Ground-state bootstrap of a Kerr oscillator with two- and three-photon driving

A bosonic mode a has, with no cut-off on the number of quanta,
  H = 0.25a†³a³ − a†²a² − a†a − 0.25(a†² + a²) + 0.5(a†³ + a³).
Bound its lowest eigenvalue E₀ on both sides.

Bounds, including derived ones, are rounded outwards (lower ones down, upper ones up). Widths and growth factors come from the printed numbers.

Means are taken in a ground state, averaged over complex conjugation, so they are real. The equation of motion is
  [a, H] = 0.75a†²a³ − 2a†a² + 1.5a†² − 0.5a† − a
For y(m, n) = ⟨a†ᵐaⁿ⟩, stationarity is the recursion
  0.75(m − n) y(m + 2, n + 2) + 0.25(m − n)(3m + 3n − 11) y(m + 1, n + 1) − 1.5n y(m + 2, n − 1) + 1.5m y(m − 1, n + 2) + 0.5n y(m + 1, n − 1) + 0.25(m − n)(m² + mn + n² − 7m − 7n + 2) y(m, n) − 0.5m y(m − 1, n + 1) − 1.5n(n − 1) y(m + 1, n − 2) + 1.5m(m − 1) y(m − 2, n + 1) + 0.25n(n − 1) y(m, n − 2) − 0.25m(m − 1) y(m − 2, n) − 0.5n(n − 2)(n − 1) y(m, n − 3) + 0.5m(m − 2)(m − 1) y(m − 3, n) = 0
Some of its first cases, as ⟨[O, H]⟩ = 0, are
  O = a: 0.75⟨a†²a³⟩ − 2⟨a†a²⟩ + 1.5⟨a²⟩ − 1.5⟨a⟩ = 0
  O = a²: 1.5⟨a†²a⁴⟩ − 2.5⟨a†a³⟩ + 3⟨a†a²⟩ − 4⟨a²⟩ − ⟨a†a⟩ + 3⟨a⟩ − 0.5 = 0
  O = a†a²: 0.75⟨a†³a⁴⟩ − 0.5⟨a†²a³⟩ − 1.5⟨a⁴⟩ + 3⟨a†a³⟩ + 0.5⟨a³⟩ − 4⟨a†a²⟩ + 3⟨a²⟩ − 0.5⟨a⟩ = 0
  O = a³: 2.25⟨a†²a⁵⟩ − 1.5⟨a†a⁴⟩ + 4.5⟨a†²a²⟩ − 7.5⟨a³⟩ − 1.5⟨a†a²⟩ + 9⟨a†a⟩ − 1.5⟨a⟩ + 3 = 0
No operator lowers the ground energy, so ⟨O†[H, O]⟩ ≥ 0:
  O = a: −0.75⟨a†³a³⟩ + 2⟨a†²a²⟩ − 1.5⟨a³⟩ + 0.5⟨a²⟩ + ⟨a†a⟩ ≥ 0
  O = a†: 0.75⟨a†³a³⟩ + 0.25⟨a†²a²⟩ + 1.5⟨a³⟩ − 0.5⟨a²⟩ − 5⟨a†a⟩ − 1 ≥ 0
  O = a†a: −4.5⟨a³⟩ + ⟨a²⟩ ≥ 0
  O = a²: −1.5⟨a†⁴a⁴⟩ + 2.5⟨a†³a³⟩ − 3⟨a†a⁴⟩ + ⟨a†a³⟩ + 4⟨a†²a²⟩ − 3⟨a³⟩ + 0.5⟨a²⟩ ≥ 0
  O = a†²: 1.5⟨a†⁴a⁴⟩ + 9.5⟨a†³a³⟩ + 3⟨a†a⁴⟩ − ⟨a†a³⟩ − ⟨a†²a²⟩ + 9⟨a³⟩ − 2.5⟨a²⟩ − 31⟨a†a⟩ − 8 ≥ 0

For a short certificate, H equals −17 + v†Gv, where the positive pivots of G's Gaussian elimination show that it is a sum of squares:
  v = (a³, a†a², a†a, a†², a, a†, 1), G = [0.0345, 0, −0.09888, 0, −0.02577, 0, 0.689; 0, 0.2155, 0, 0.09888, −0.82295, 0.01986, −0.0838; −0.09888, 0, 0.3836, 0.00591, −0.04092, 0.1066, −2.505; 0, 0.09888, 0.00591, 0.0468, −0.38676, 0.01812, −0.0737; −0.02577, −0.82295, −0.04092, −0.38676, 3.3106, −0.20798, 0.435; 0, 0.01986, 0.1066, 0.01812, −0.20798, 0.1286, −0.57784; 0.689, −0.0838, −2.505, −0.0737, 0.435, −0.57784, 16.7778], pivots ≈ 0.035, 0.22, 0.10, 0.0011, 0.012, 0.0052, 0.14
So E₀ ≥ −17.

By themselves, squares O†O with O above degree 3 add nothing, since their leading terms can't cancel. They count in the rows that impose both ⟨O†O⟩ ≥ 0 and ⟨O†[H, O]⟩ ≥ 0. The table has the least and greatest ⟨H⟩ that the constraints allow, for all O up to a degree, from exactly checked semidefinite duals. The width between them is relative to 1.83, the best upper bound's gain over the best coherent state, whose energy is about −14.034.

constraints | free moments | lower | upper | width | seconds
squares only | 15 | −15.950 | none | — | 0.03
both, degree 3 | 18 | −15.950 | −1.82 | 7.7 | 0.09
both, degree 4 | 23 | −15.889 | −4.17 | 6.4 | 0.1
both, degree 5 | 28 | −15.86925 | −12.74 | 1.7 | 0.3
both, degree 6 | 33 | −15.86864495 | −13.05 | 1.5 | 0.8
both, degree 7 | 38 | −15.86864495 | −13.44 | 1.3 | 1
both, degree 8 | 43 | −15.86864495 | −15.86864486 | 4.9×10⁻⁸ | 2

A trial state with 70 oscillator states gives E₀ ≤ −15.86864494. With constraints left out at degree 7, each bound's distance from the opposite end of the best interval, [−15.86864495, −15.86864494], grows by the factor in brackets:

restriction | lower | upper
O above degree 3 only annihilates | −15.893 (×2.4×10⁶) | −4.32 (×4.8)
O above degree 3 has at most one creation operator | −15.8743 (×5.7×10⁵) | −7.18 (×3.6)
⟨O†[H, O]⟩ ≥ 0 only to degree 6, stationarity kept | −15.86864495 (×1.0) | −13.11 (×1.1)
⟨O†O⟩ only to degree 6 | −15.86864495 (×1.0) | −13.23 (×1.1)

With ⟨H⟩ at most the trial state's energy, the constraints bound other means, beside uncertified values.

mean of | certified at degree 7 | an optimum with squares only
a†a | [4.76476, 4.76477] | 4.78
a†²a² | [20.10597, 20.10598] | 20.19
a† + a | [−4.25885, −4.25884] | −4.02
a†² + a² | [8.32824, 8.32825] | 7.85

The best coherent state, rounded to a = −2, gives E₀ ≤ −14.000. The ratio ⟨a†²a²⟩/⟨a†a⟩² is in [0.8856, 0.8857], so the number distribution is narrower than Poisson's. The variance of a + a† is in [0.7199, 0.7201], below the vacuum's 1.